Four estimates tested against bounds for the quantum Fredrickson–Andersen model on a graph of five sites and seven bonds

The bonds ⟨ij⟩ are 1–2, 1–3, 2–3, 2–4, 2–5, 3–4, 3–5. Each site is 0 or 1 (excited, at energy δ), and at least one is excited. A site flips with amplitude −g times its number of excited neighbours. On which side of the lowest eigenvalue E₀ do the usual estimates from three moments of a state φ fall?
  (a) g = 3; δ = 8; φ is built from a configuration of lowest energy
  (b) g = 2; δ = 3; φ is built from a configuration of lowest energy

Bounds are rounded outwards (lower ones down, upper ones up), while estimates and Ritz values are rounded to the nearest. Percentages come from the rounded numbers as printed.

(a) No off-diagonal element is positive, so by Perron–Frobenius some ground state is nonnegative and has every symmetry. Up to the site permutations (1 4 5), (1 4) and (2 3), the amplitudes (with their weights) are ψ₁ on 10000 (3), ψ₂ on 01000 (2), ψ₃ on 11000 (6), ψ₄ on 10010 (3), ψ₅ on 01100 (1), ψ₆ on 11100 (3), ψ₇ on 11010 (6), ψ₈ on 10011 (1), ψ₉ on 11110 (3), ψ₁₀ on 11011 (2), ψ₁₁ on 11111 (1). The weight w counts the configurations that share an amplitude. H is symmetric for the squared norm Σ wψ², and ⟨H⟩ = Σ wψ(Hψ)/Σ wψ². On the amplitudes, H acts as
  (Hψ)₁ = 8ψ₁ − 6ψ₃
  (Hψ)₂ = 8ψ₂ − 9ψ₃ − 3ψ₅
  (Hψ)₃ = −3ψ₁ − 3ψ₂ + 16ψ₃ − 6ψ₆ − 6ψ₇
  (Hψ)₄ = 16ψ₄ − 12ψ₇
  (Hψ)₅ = −6ψ₂ + 16ψ₅ − 18ψ₆
  (Hψ)₆ = −12ψ₃ − 6ψ₅ + 24ψ₆ − 12ψ₉
  (Hψ)₇ = −6ψ₃ − 6ψ₄ + 24ψ₇ − 9ψ₉ − 3ψ₁₀
  (Hψ)₈ = 24ψ₈ − 18ψ₁₀
  (Hψ)₉ = −12ψ₆ − 18ψ₇ + 32ψ₉ − 6ψ₁₁
  (Hψ)₁₀ = −9ψ₇ − 9ψ₈ + 32ψ₁₀ − 12ψ₁₁
  (Hψ)₁₁ = −18ψ₉ − 24ψ₁₀ + 40ψ₁₁

φ = (1, 0, 0, 0, 0, 0, 0, 0, 0, 0, 0) has Hφ = (8, 0, −3, 0, 0, 0, 0, 0, 0, 0, 0) and H²φ = (82, 27, −72, 0, 0, 36, 18, 0, 0, 0, 0). Its means of H, H² and H³ are 24/3, 246/3, 3264/3, so its energy is η = 8, with variance σ² = 18 and third central moment κ = 144. In the span of φ and Hφ, the Ritz values are η + y ± √(y² + σ²) with y = κ/(2σ²), here 12 ± √(16 + 18) ≈ 6.169, 17.831, and φ's squared overlap with the lower state is p = [1 + y/√(y² + σ²)]/2 ≈ 0.843.

For any positive ψ, the lowest level is a weighted average of the entry-by-entry ratios Hψ/ψ, as the overlap of ψ with that nonnegative ground state shows. So the least ratio is a lower bound (Barta), while ⟨H⟩ is an upper bound. ψ = (17, 40, 29, 15, 51, 38, 22, 12, 29, 17, 22) gives Hψ = (−38, −94, −67, −24, −108, −90, −48, −18, −56, −26, −50), with ratios of about −2.24, −2.35, −2.31, −1.6, −2.12, −2.37, −2.18, −1.5, −1.93, −1.53, −2.27. The least gives E₀ ≥ −45/19 ≥ −2.3685, and ⟨H⟩ = (−1938 − 7520 − 11658 − 1080 − 5508 − 10260 − 6336 − 216 − 4872 − 884 − 1100)/(867 + 3200 + 5046 + 675 + 2601 + 4332 + 2904 + 144 + 2523 + 578 + 484) ≤ −2.1997.

Hence −2.3685 ≤ E₀ ≤ −2.1997, a gap of 1.7% of the trial energy's depth below the best unsymmetrized configuration (at 8). Numerically (uncertified) E₀ ≈ −2.2032, so the lower bound has 98% of the slack.

Set against that enclosure, the estimates from φ (with the Ritz values and p unrounded) are
  Weinstein, η − σ: 3.757, above E₀
  Temple, η − σ²/(β − η) with the upper Ritz value for β: 6.169, above E₀
  Davidson, which multiplies the lower Ritz value's gain on η by 2 − p: 5.882, above E₀
  connected moments, η − σ⁴/κ: 5.750, above E₀
Temple's formula has returned the lower Ritz value, an upper bound: it needs a β that is at most the second level. Weinstein's interval η ± σ always holds some level, but here not the lowest.

(b) Now
  (Hψ)₁ = 3ψ₁ − 4ψ₃
  (Hψ)₂ = 3ψ₂ − 6ψ₃ − 2ψ₅
  (Hψ)₃ = −2ψ₁ − 2ψ₂ + 6ψ₃ − 4ψ₆ − 4ψ₇
  (Hψ)₄ = 6ψ₄ − 8ψ₇
  (Hψ)₅ = −4ψ₂ + 6ψ₅ − 12ψ₆
  (Hψ)₆ = −8ψ₃ − 4ψ₅ + 9ψ₆ − 8ψ₉
  (Hψ)₇ = −4ψ₃ − 4ψ₄ + 9ψ₇ − 6ψ₉ − 2ψ₁₀
  (Hψ)₈ = 9ψ₈ − 12ψ₁₀
  (Hψ)₉ = −8ψ₆ − 12ψ₇ + 12ψ₉ − 4ψ₁₁
  (Hψ)₁₀ = −6ψ₇ − 6ψ₈ + 12ψ₁₀ − 8ψ₁₁
  (Hψ)₁₁ = −12ψ₉ − 16ψ₁₀ + 15ψ₁₁

φ = (1, 0, 0, 0, 0, 0, 0, 0, 0, 0, 0) has Hφ = (3, 0, −2, 0, 0, 0, 0, 0, 0, 0, 0) and H²φ = (17, 12, −18, 0, 0, 16, 8, 0, 0, 0, 0). Its means of H, H² and H³ are 9/3, 51/3, 369/3, so η = 3, with σ² = 8 and κ = 24. The Ritz values are 9/2 ± √(9/4 + 8) ≈ 1.298, 7.702, and p ≈ 0.734.

ψ = (10, 22, 26, 18, 44, 44, 31, 26, 46, 37, 50) gives Hψ = (−74, −178, −208, −140, −352, −356, −247, −210, −372, −298, −394), with ratios of about −7.4, −8.09, −8, −7.78, −8, −8.09, −7.97, −8.08, −8.09, −8.05, −7.88. The least gives E₀ ≥ −89/11 ≥ −8.0910, and ⟨H⟩ = (−2220 − 7832 − 32448 − 7560 − 15488 − 46992 − 45942 − 5460 − 51336 − 22052 − 19700)/(300 + 968 + 4056 + 972 + 1936 + 5808 + 5766 + 676 + 6348 + 2738 + 2500) ≤ −8.0151.

Hence −8.0910 ≤ E₀ ≤ −8.0151, a gap of 0.69% of the trial energy's depth below the best unsymmetrized configuration (at 3). Numerically E₀ ≈ −8.0159, so the lower bound has 99% of the slack.

Set against that enclosure, the estimates from φ (with the Ritz values and p unrounded) are
  Weinstein: 0.172, above E₀
  Temple: 1.298, above E₀
  Davidson: 0.846, above E₀
  connected moments: 0.333, above E₀